Traces of powers of H for eight Pauli strings on three qubits

Each site has a spin ½ with Pauli matrices X, Y, Z, and a string is a product of these. From symmetries and four moments of the spectrum, bound the lowest eigenvalue E₀ of
  (a) H = 4X₂ − X₁Z₂ + X₁X₃ − 3Z₁X₃ + 3X₁Y₃ − 2X₂Z₃ + 3Z₂Z₃ + 4Z₁X₂X₃
  (b) H = −X₂ + 2X₁Z₂ + 2X₁X₃ − 3Z₁X₃ + 3X₁Y₃ + 2X₂Z₃ + Z₂Z₃ − 3Z₁X₂X₃

Bounds are rounded outwards (lower ones down, upper ones up). Percentages come from the rounded numbers as printed.

(a) Let τ be the trace divided by 8, which picks out the constant term. Then τ(H) = 0 and τ(H²) = 16 + 1 + 1 + 9 + 9 + 4 + 9 + 16 = 65. The commuting pairs give
  2(4X₂)(X₁X₃) = 8X₁X₂X₃
  2(4X₂)(−3Z₁X₃) = −24Z₁X₂X₃
  2(4X₂)(3X₁Y₃) = 24X₁X₂Y₃
  2(4X₂)(−2X₂Z₃) = −16Z₃
  2(4X₂)(4Z₁X₂X₃) = 32Z₁X₃
  2(−X₁Z₂)(X₁X₃) = −2Z₂X₃
  2(−X₁Z₂)(3X₁Y₃) = −6Z₂Y₃
  2(−X₁Z₂)(3Z₂Z₃) = −6X₁Z₃
  2(−X₁Z₂)(4Z₁X₂X₃) = −8Y₁Y₂X₃
  2(−3Z₁X₃)(3X₁Y₃) = 18Y₁Z₃
  2(−3Z₁X₃)(4Z₁X₂X₃) = −24X₂
  2(3X₁Y₃)(4Z₁X₂X₃) = −24Y₁X₂Z₃
  2(3Z₂Z₃)(4Z₁X₂X₃) = −24Z₁Y₂Y₃
so H² = 65 + 8X₁X₂X₃ − 24Z₁X₂X₃ + 24X₁X₂Y₃ − 16Z₃ + 32Z₁X₃ − 2Z₂X₃ − 6Z₂Y₃ − 6X₁Z₃ − 8Y₁Y₂X₃ + 18Y₁Z₃ − 24X₂ − 24Y₁X₂Z₃ − 24Z₁Y₂Y₃. Pairing equal strings, τ(H³) = 4·(−24) − 3·32 + 4·(−24) = −288 and τ(H⁴) = 65² + 8² + 24² + 24² + 16² + 32² + 2² + 6² + 6² + 8² + 18² + 24² + 24² + 24² = 8913.

By Samuelson's inequality, a value taken by a fraction w of a list is within √(variance·(1/w − 1)) of its mean. With w = 1/8, E₀ ≥ −√(65·7) = −√455 ≥ −21.3308.

The same inequality holds for the spectrum of (H − 3/2)². For (H − a)², the mean is τ(H²) + a² and the variance is τ(H⁴) − τ(H²)² − 4aτ(H³) + 4a²τ(H²). Here the mean is 65 + 9/4 = 269/4 and the variance is 8913 − 4225 + 1728 + 585 = 7001. So (E₀ − 3/2)² ≤ 269/4 + √(7001·7) = 269/4 + √49007, and E₀ ≥ −15.489.

The best mixed state proportional to (H − b)² has as its energy the lower root of τ(H²)x² − τ(H³)x − τ(H²)². From 65x² + 288x − 4225 = 0, E₀ ≤ −10.5764. To do better, take the state (unnormalized, with Z = 1 on ↑):
  (4 + i)|↑↑↑⟩ + 7|↑↑↓⟩ − 6|↑↓↑⟩ + (−5 − i)|↑↓↓⟩ + (−1 + 4i)|↓↑↑⟩ + (2 − 7i)|↓↑↓⟩ + (2 − 6i)|↓↓↑⟩ + 5i|↓↓↓⟩ on sites 1, 2 and 3, with ⟨X₂⟩ = ⟨X₁Y₃⟩ = −240/263, ⟨X₁Z₂⟩ = 62/263, ⟨X₁X₃⟩ = −20/263, ⟨Z₁X₃⟩ = 236/263, ⟨X₂Z₃⟩ = 40/263, ⟨Z₂Z₃⟩ = −93/263, ⟨Z₁X₂X₃⟩ = −258/263
This gives ⟨H⟩ = 4·(−240/263) − 62/263 − 20/263 − 3·(236/263) + 3·(−240/263) − 2·(40/263) + 3·(−93/263) + 4·(−258/263) = −3861/263 ≤ −14.6806.

Hence −15.489 ≤ E₀ ≤ −14.6806, a gap of 5.5% of the trial energy's depth below the spectrum's mean (at 0). Numerically (uncertified) E₀ ≈ −14.7636, so the lower bound has 90% of the slack.

(b) Here τ(H²) = 1 + 4 + 4 + 9 + 9 + 4 + 1 + 9 = 41. The commuting pairs give
  2(−X₂)(2X₁X₃) = −4X₁X₂X₃
  2(−X₂)(−3Z₁X₃) = 6Z₁X₂X₃
  2(−X₂)(3X₁Y₃) = −6X₁X₂Y₃
  2(−X₂)(2X₂Z₃) = −4Z₃
  2(−X₂)(−3Z₁X₂X₃) = 6Z₁X₃
  2(2X₁Z₂)(2X₁X₃) = 8Z₂X₃
  2(2X₁Z₂)(3X₁Y₃) = 12Z₂Y₃
  2(2X₁Z₂)(Z₂Z₃) = 4X₁Z₃
  2(2X₁Z₂)(−3Z₁X₂X₃) = −12Y₁Y₂X₃
  2(−3Z₁X₃)(3X₁Y₃) = 18Y₁Z₃
  2(−3Z₁X₃)(−3Z₁X₂X₃) = 18X₂
  2(3X₁Y₃)(−3Z₁X₂X₃) = 18Y₁X₂Z₃
  2(Z₂Z₃)(−3Z₁X₂X₃) = 6Z₁Y₂Y₃
so H² = 41 − 4X₁X₂X₃ + 6Z₁X₂X₃ − 6X₁X₂Y₃ − 4Z₃ + 6Z₁X₃ + 8Z₂X₃ + 12Z₂Y₃ + 4X₁Z₃ − 12Y₁Y₂X₃ + 18Y₁Z₃ + 18X₂ + 18Y₁X₂Z₃ + 6Z₁Y₂Y₃. Pairing equal strings, τ(H³) = −18 − 3·6 − 3·6 = −54 and τ(H⁴) = 41² + 4² + 6² + 6² + 4² + 6² + 8² + 12² + 4² + 12² + 18² + 18² + 18² + 6² = 3197.

With w = 1/8, E₀ ≥ −√(41·7) = −√287 ≥ −16.9411.

The same inequality holds for the spectrum of (H − 2)². Here the mean is 41 + 4 = 45 and the variance is 3197 − 1681 + 432 + 656 = 2604. So (E₀ − 2)² ≤ 45 + √(2604·7) = 45 + 14√93, and E₀ ≥ −11.4169.

From 41x² + 54x − 1681 = 0, E₀ ≤ −7.0954. To do better, take the state:
  (4 − i)|↑↑↑⟩ + 6|↑↑↓⟩ + (5 + i)|↑↓↑⟩ + (5 − 2i)|↑↓↓⟩ + (−1 + 4i)|↓↑↑⟩ + (−3 − 5i)|↓↑↓⟩ + (2 + 5i)|↓↓↑⟩ + (−1 − 5i)|↓↓↓⟩ on sites 1, 2 and 3, with ⟨X₂⟩ = 95/107, ⟨X₁Z₂⟩ = −46/107, ⟨X₁X₃⟩ = −23/107, ⟨X₁Y₃⟩ = −100/107, ⟨Z₁X₃⟩ = 91/107, ⟨X₂Z₃⟩ = −21/107, ⟨Z₂Z₃⟩ = −18/107, ⟨Z₁X₂X₃⟩ = 102/107
This gives ⟨H⟩ = −95/107 + 2·(−46/107) + 2·(−23/107) − 3·(91/107) + 3·(−100/107) + 2·(−21/107) − 18/107 − 3·(102/107) = −1172/107 ≤ −10.9532.

Hence −11.4169 ≤ E₀ ≤ −10.9532, a gap of 4.2% of the trial energy's depth below the spectrum's mean (at 0). Numerically E₀ ≈ −10.9901, so the lower bound has 92% of the slack.